3-state Potts model on the rectangular lattice, with J₁, J₂, J₃, J₄ and J₅

The infinite rectangular lattice consists of the integer points (x, y), with metric R² = x² + 2y². Each site has one of 3 colours s, and H = Σ J δ(sᵢ, sⱼ), counting each pair once, with couplings labelled by symmetry class.

class | R² | example | pairs per site
1 | 1 | (0,0) to (1,0) | 1
2 | 2 | (0,0) to (0,1) | 1
3 | 3 | (0,0) to (1,1) | 2
4 | 4 | (0,0) to (2,0) | 1
5 | 6 | (0,0) to (2,1) | 2

Bound the ground-state energy per site, E₀, for (J₁, J₂, J₃, J₄, J₅) = (20, −5, −12, 21, 18), (5, 2, 1, 1, −1), (3, 2, 1, 1, 1), (3, 3, 3, 2, 2), (3, 2, 2, −1, 1) and (5, 2, −1, 2, 1).

With spatial averages P = ⟨δ(sᵢ, sⱼ)⟩, the energy per site is E = J₁P₁ + J₂P₂ + 2J₃P₃ + J₄P₄ + 2J₅P₅. An inequality that holds in every state of a small cluster can be averaged over all the cluster's symmetry images. That makes it a linear constraint on these moments in any configuration, periodic or not. Below, a, b, c, … are the values on a cluster's sites, in order, and brackets give the classes of their pairs. Each step adds a constraint that the last optimum violates, and minimizes E again. The steps were picked from a wider search, with the final certificate known.

For (20, −5, −12, 21, 18), E = 20P₁ − 5P₂ − 24P₃ + 21P₄ + 36P₅. Term by term, E ≥ −29 at the moments (P₁, P₂, P₃, P₄, P₅) = (0, 1, 1, 0, 0).
On the triangle a (0,0), b (2,0), c (1,1) [ac, bc in class 3; ab in 4], weights 1, 1, −1 give ⟨Σ N²⟩ = 3 − 4P₃ + 2P₄ ≥ 1, or L₁ = 1 − 2P₃ + P₄ ≥ 0. Here N is the total weight of the sites of one colour, and 3 integers with a given sum have the least Σ N² when as equal as possible. It was −1 at the last optimum; now linear programming gives E ≥ −17 at (0, 1, 1/2, 0, 0).
On the right triangle a (0,0), b (1,0), c (0,1) [ab in 1; ac in 2; bc in 3], weights 1, 1, −1 give ⟨Σ N²⟩ = 3 + 2P₁ − 2P₂ − 2P₃ ≥ 1, or L₂ = 1 + P₁ − P₂ − P₃ ≥ 0. It was −1/2; now E ≥ −29/2 at (0, 1/2, 1/2, 0, 0).
On a (−1,0), b (0,0), c (1,0), d (0,1) [ab, bc in 1; bd in 2; ad, cd in 3; ac in 4], weights 1, 1, 1, −1 give ⟨Σ N²⟩ = 4 + 4P₁ − 2P₂ − 4P₃ + 2P₄ ≥ 1+1, or L₃ = 1 + 2P₁ − P₂ − 2P₃ + P₄ ≥ 0. It was −1/2; now E ≥ −12 at (0, 0, 1/2, 0, 0).
On the rectangle a (0,0), b (2,0), c (0,1), d (2,1) [ac, bd in 2; ab, cd in 4; ad, bc in 5], unit weights give ⟨Σ N²⟩ = 4 + 4P₂ + 4P₄ + 4P₅ ≥ 4+1+1, or L₄ = −1 + 2P₂ + 2P₄ + 2P₅ ≥ 0. It was −1; now E ≥ −19/2 at (1/4, 1/2, 1/2, 0, 0).
The certificate is E + 19/2 = 2L₁ + 10L₃ + (5/2)L₄ + 4P₄ + 31P₅, in which no term is negative. From above, a search of periodic cells suggests colour 1 at (0,0), (3,1); colour 2 at (3,0), (0,1); otherwise colour 3, with periods (0,2), (4,0) (8-site cell). Per cell 2 of 8, 4 of 8, 8 of 16, 0 of 8 and 0 of 16 pairs are alike, which matches the optimum, so E₀ = −19/2.
Relative to the ordering energy (a uniformly random configuration’s energy minus this one’s), 16 + 19/2 = 51/2, the gap went 76%, 29%, 20%, 9.8%, 0, and dropping one constraint reopens it to 7.8% (L₁), 20% (L₃) or 9.8% (L₄). For general couplings the multipliers are (−J₁ − 2J₃)/2 on L₁, J₁/2 on L₃, (J₁ + 2J₂)/4 on L₄, (2J₃ + 2J₄ − J₁ − 2J₂)/2 on P₄ and (4J₅ − J₁ − 2J₂)/2 on P₅. Varying J₂ alone, the proof holds for −10 ≤ J₂ ≤ −1. Below −10 the structure is beaten by colour 1 where x ≡ 0, 1 mod 4; otherwise colour 2 (4-site cell), with moments (1/2, 1, 1/2, 0, 0). Above −1 it is beaten by colour 1 where x − y ≡ 0 mod 4; colour 2 for 2; otherwise colour 3 (4-site cell), with moments (0, 0, 3/4, 1/2, 0).

For (5, 2, 1, 1, −1), E = 5P₁ + 2P₂ + 2P₃ + P₄ − 2P₅. With L₁ to L₄, E ≥ −2 at (0, 0, 0, 0, 1).
On the rectangle a (0,0), b (1,0), c (0,1), d (1,1) [ab, cd in 1; ac, bd in 2; ad, bc in 3], unit weights give ⟨Σ N²⟩ = 4 + 4P₁ + 4P₂ + 4P₃ ≥ 4+1+1, or L₅ = −1 + 2P₁ + 2P₂ + 2P₃ ≥ 0. It was −1; now E ≥ −1 at (0, 0, 1/2, 0, 1).
On (0,0), (1,0), (2,1) [ab in 1; bc in 3; ac in 5], weights 1, 1, −1 give ⟨Σ N²⟩ = 3 + 2P₁ − 2P₃ − 2P₅ ≥ 1, or L₆ = 1 + P₁ − P₃ − P₅ ≥ 0. It was −1/2, but (0, 1/2, 0, 0, 1) still reaches −1.
On (0,0), (2,0), (0,1) [ac in 2; ab in 4; bc in 5], weights 1, 1, −1 give ⟨Σ N²⟩ = 3 − 2P₂ + 2P₄ − 2P₅ ≥ 1, or L₇ = 1 − P₂ + P₄ − P₅ ≥ 0. It was −1/2; now E ≥ −1/2 at (0, 1/4, 1/4, 0, 3/4).
The certificate is E + 1/2 = (3/2)L₅ + L₆ + L₇ + P₁. Take colour 1 where x + 2y ≡ 0 mod 4; colour 2 for 2; otherwise colour 3 (4-site cell). Per cell 0 of 4, 2 of 4, 0 of 8, 2 of 4 and 8 of 8 pairs are alike, and the moments are (0, 1/2, 0, 1/2, 1), so E₀ = −1/2.
Relative to the ordering energy, 8/3 + 1/2 = 19/6, the gap went 47%, 16%, 16%, 0, and dropping one constraint reopens it to 47% (L₅), 16% (L₆) or 16% (L₇). The simpler choice of colour 1 where x − y ≡ 0 mod 3; colour 2 for 2; otherwise colour 3 (3-site cell) has moments (0, 0, 1/2, 0, 1/2), so the certificate's nonzero term is L₇ = 1/2, and it lies 1/2 above the lower bound.

For (3, 2, 1, 1, 1), E = 3P₁ + 2P₂ + 2P₃ + P₄ + 2P₅. With L₁ to L₇, E ≥ 1 at (0, 1/2, 0, 0, 0).
On the parallelogram a (−1,0), b (0,0), c (0,1), d (1,1) [ab, cd in 1; bc in 2; ac, bd in 3; ad in 5], unit weights give ⟨Σ N²⟩ = 4 + 4P₁ + 2P₂ + 4P₃ + 2P₅ ≥ 4+1+1, or L₈ = −1 + 2P₁ + P₂ + 2P₃ + P₅ ≥ 0. It was −1/2; now E ≥ 3/2 at (0, 0, 1/2, 1/2, 0).
On a (0,0), b (1,0), c (2,0), d (0,1), e (1,1), with [ab] for δ(a, b), add these lines, whose means follow the arrows:
  2([ab] + [bc] + [de]) → 6P₁
  2([ad] + [be]) → 4P₂
  2[bd] + [ae] + [ce] → 4P₃
  [ac] → P₄
  2[cd] → 2P₅
Over 3⁵ states the least sum is 3, so L₉ = −3 + 6P₁ + 4P₂ + 4P₃ + P₄ + 2P₅ ≥ 0. It was −1/2, but (0, 1/2, 1/4, 0, 0) still reaches 3/2.
On a (0,0), b (1,0), c (2,0), d (0,1), e (2,1) [ab, bc in 1; ad, ce in 2; bd, be in 3; ac, de in 4; ae, cd in 5], unit weights give ⟨Σ N²⟩ = 5 + 4P₁ + 4P₂ + 4P₃ + 4P₄ + 4P₅ ≥ 4+4+1, or L₁₀ = −1 + P₁ + P₂ + P₃ + P₄ + P₅ ≥ 0. It was −1/4; now E ≥ 5/3 at (0, 1/6, 1/2, 1/3, 0).
The certificate is E − 5/3 = (1/3)L₉ + (2/3)L₁₀ + (1/3)P₁ + (2/3)P₅. Take colour 1 where x + 3y ≡ 0, 2 mod 6; colour 2 for 1, 4; otherwise colour 3 (6-site cell). Per cell 0 of 6, 2 of 6, 4 of 12, 2 of 6 and 0 of 12 pairs are alike, and the moments are (0, 1/3, 1/3, 1/3, 0), so E₀ = 5/3.
Relative to the ordering energy, 10/3 − 5/3 = 5/3, the gap went 40%, 10%, 10%, 0, and dropping one constraint reopens it to 10% (L₉) or 10% (L₁₀). The simpler choice of colour 1 where x − y ≡ 0 mod 3; colour 2 for 2; otherwise colour 3 (3-site cell) has moments (0, 0, 1/2, 0, 1/2), so the certificate's nonzero term is P₅ = 1/2, and it lies (2/3)·(1/2) = 1/3 above the lower bound.

For (3, 3, 3, 2, 2), E = 3P₁ + 3P₂ + 6P₃ + 2P₄ + 4P₅. With L₁ to L₁₀, E ≥ 5/2 at (1/2, 0, 0, 1/2, 0).
On the sites of L₉, add:
  2[de] + [ab] + [bc] → 4P₁
  2([ad] + [be]) → 4P₂
  2([ae] + [bd] + [ce]) → 6P₃
  [ac] → P₄
  2[cd] → 2P₅
Over 3⁵ states the least sum is 3, so L₁₁ = −3 + 4P₁ + 4P₂ + 6P₃ + P₄ + 2P₅ ≥ 0. It was −1/2; now E ≥ 8/3 at (1/3, 1/3, 0, 1/3, 0).
The certificate is E − 8/3 = (5/3)L₁₀ + (1/3)L₁₁ + (7/3)P₃ + (5/3)P₅. Take colour 1 where 2x + 3y ≡ 0, 3 mod 6; colour 2 for 1, 5; otherwise colour 3 (6-site cell). Per cell 2 of 6, 2 of 6, 0 of 12, 2 of 6 and 0 of 12 pairs are alike, which matches the optimum, so E₀ = 8/3.
Relative to the ordering energy, 6 − 8/3 = 10/3, the gap went 5.0%, 0, and dropping one constraint reopens it to 13% (L₁₀) or 5.0% (L₁₁). For general couplings the multipliers are J₁ − J₂ on L₈, (J₁ − 2J₂ + 4J₄)/3 on L₁₀, (2J₂ − J₁ − J₄)/3 on L₁₁, (6J₃ + 2J₄ − J₁ − 4J₂)/3 on P₃ and (J₂ + 6J₅ − 2J₁ − 2J₄)/3 on P₅. Varying J₃ alone, the proof holds for J₃ ≥ 11/6. Below 11/6 the structure is beaten by colour 1 where x + 6y ≡ 0, 1, 3, 10 mod 12; colour 2 for 6, 8, 9, 11; otherwise colour 3 (12-site cell), with moments (1/4, 0, 1/4, 1/2, 0).

For (3, 2, 2, −1, 1), E = 3P₁ + 2P₂ + 4P₃ − P₄ + 2P₅. With L₁ to L₁₁, E ≥ 1/2 at (1/2, 0, 0, 1, 0).
The certificate is E − 1/2 = (1/2)L₅ + L₈ + P₃ + (1 − P₄) + P₅. Take colour 1 where 2x + y ≡ 0 mod 4; colour 2 for 2; otherwise colour 3 (4-site cell). Per cell 2 of 4, 0 of 4, 0 of 8, 4 of 4 and 0 of 8 pairs are alike, which matches the optimum, so E₀ = 1/2.
Relative to the ordering energy, 10/3 − 1/2 = 17/6, dropping one constraint reopens the gap to 18% (L₈). Dropping just L₅ costs nothing. As P₂ = L₅ − L₈ + P₅, and P₂ ≥ 0 always, any configuration within ε of E₀ has 0 ≤ P₂ ≤ 2ε.

For (5, 2, −1, 2, 1), E = 5P₁ + 2P₂ − 2P₃ + 2P₄ + 2P₅. With L₁ to L₁₁, E ≥ −1/2 at (0, 0, 3/4, 1/2, 0).
The certificate is E + 1/2 = L₁ + (1/2)L₄ + 5P₁ + P₂ + P₅. Take colour 1 where x − y ≡ 0 mod 4; colour 2 for 2; otherwise colour 3 (4-site cell). Per cell 0 of 4, 0 of 4, 6 of 8, 2 of 4 and 0 of 8 pairs are alike, which matches the optimum, so E₀ = −1/2.
Relative to the ordering energy, 3 + 1/2 = 7/2, dropping one constraint reopens the gap to 4.8% (L₄). Dropping just L₁ costs nothing. As P₄ = 1/2 + (1/2)L₄ − P₂ − P₅, any configuration within ε of E₀ has 1/2 − ε ≤ P₄ ≤ 1/2 + ε.

The searches whose results were kept took 0.1 s, with candidate clusters and inequalities already listed.